The low levels of HeH₅⁶⁺ as an uneven chain

Nuclei 1–6, of charges 1, 1, 1, 1, 1, 2, are fixed on the z axis at 0, 0.5, 1, 1.5, 2.25 and 2.75. An electron in ℝ³, at distances r₁, …, r₆ from them, has H = −½Δ − 1/r₁ − … − 1/r₅ − 2/r₆ in atomic units. Which levels lie below −2.31125, and in what order?

Bounds are rounded outwards (lower ones down, upper ones up). Gaps come from the printed bounds.

The point group is C∞v, and no two sites are equivalent. Sectors with axial angular momentum 0, 1, 2 are σ, π, δ; π is 2-fold. The second level of σ is called 2σ. One s orbital on each of the 6 sites spans 6×σ, and the 18 p orbitals span 6×σ and 6×π.

The table gives the distances Rᵢⱼ and, from their unrounded values, the potential of the other charges Zⱼ and ⟨H⟩ (rounded up) in each nucleus's own 1s orbital.
site | to 1 | to 2 | to 3 | to 4 | to 5 | to 6 | Σ Zⱼ/Rᵢⱼ | 1s energy
1 | 0 | 0.5 | 1 | 1.5 | 2.25 | 2.75 | 4.84 | −3.85
2 | 0.5 | 0 | 0.5 | 1 | 1.75 | 2.25 | 6.46 | −4.40
3 | 1 | 0.5 | 0 | 0.5 | 1.25 | 1.75 | 6.94 | −4.72
4 | 1.5 | 1 | 0.5 | 0 | 0.75 | 1.25 | 6.60 | −4.82
5 | 2.25 | 1.75 | 1.25 | 0.75 | 0 | 0.5 | 7.15 | −4.71
6 | 2.75 | 2.25 | 1.75 | 1.25 | 0.5 | 0 | 4.18 | −5.61

By Birman–Schwinger, the levels below −(2.15)²/2 are as many as the eigenvalues above 2.15 of Σ ZᵢPᵢₙ/n, where Zᵢ is site i's charge and Pᵢₙ projects on its shell n of Sturmians (hydrogen orbitals with exponent 2.15) in the inner product of −½Δ + 2.31125. Past shell N, replacing 1/n by 0 can only lower that count, and by 1/(N+1) only raise it. The larger count is finite once 7/(N+1) < 2.15, from N = 3 on. Interval arithmetic gives these numbers of levels in each sector, and of states in all:
N | σ | π | others | states | time
2 | ≥2 | ≥0 | ≥0 | ≥2 | 20 ms
3 | 3–7 | 1–2 | 0 | 5–11 | 50 ms
4 | 4–6 | 1–2 | 0 | 6–10 | 80 ms
6 | 5 | 2 | 0 | 9 | 0.1 s
Once angular momentum 3 has no level, the centrifugal term empties all higher ones. So exactly 9 states, not counting spin, lie below −2.31125.

Moving the exponent from 2.15 until a count changes encloses each level E.
level | N=4 (0.4 s) | N=8 (0.7 s) | N=18 (11 s) | functions | last gap/(−E)
1σ | [−6.67, −6.06] | [−6.492, −6.425] | [−6.4731, −6.4672] | 1026 | 0.09%
2σ | [−5.87, −4.91] | [−5.65, −5.53] | [−5.6141, −5.6055] | 1026 | 0.2%
3σ | [−4.31, −3.07] | [−4.02, −3.89] | [−3.9841, −3.9747] | 1026 | 0.2%
4σ | [−2.97, −2.40] | [−2.729, −2.671] | [−2.7109, −2.7062] | 1026 | 0.2%
5σ | [−2.84, −1.84] | [−2.606, −2.515] | [−2.5822, −2.5775] | 1026 | 0.2%
1π | [−3.47, −3.22] | [−3.418, −3.405] | [−3.41509, −3.41472] | 918 | 0.01%
2π | [−2.70, −2.08] | [−2.578, −2.546] | [−2.57093, −2.56997] | 918 | 0.04%
Of 10 pairs of levels in different sectors, these columns order 7, 9 and 10. N = 18 proves 1σ < 2σ < 3σ < 1π < 4σ < 5σ < 2π.

The first excitation, to 2σ, costs between 0.853 and 0.868.

With all lengths times 0.5, N = 18 gives 1σ in [−9.9427, −9.9401], 2σ in [−7.0884, −7.0830], 3σ in [−3.9758, −3.9739], 1π in [−4.52884, −4.52863], 4σ in [−3.2279, −3.2226], 5σ in [−2.8167, −2.8135] and 2π in [−2.77338, −2.77302]. So on the way 3σ crosses 1π.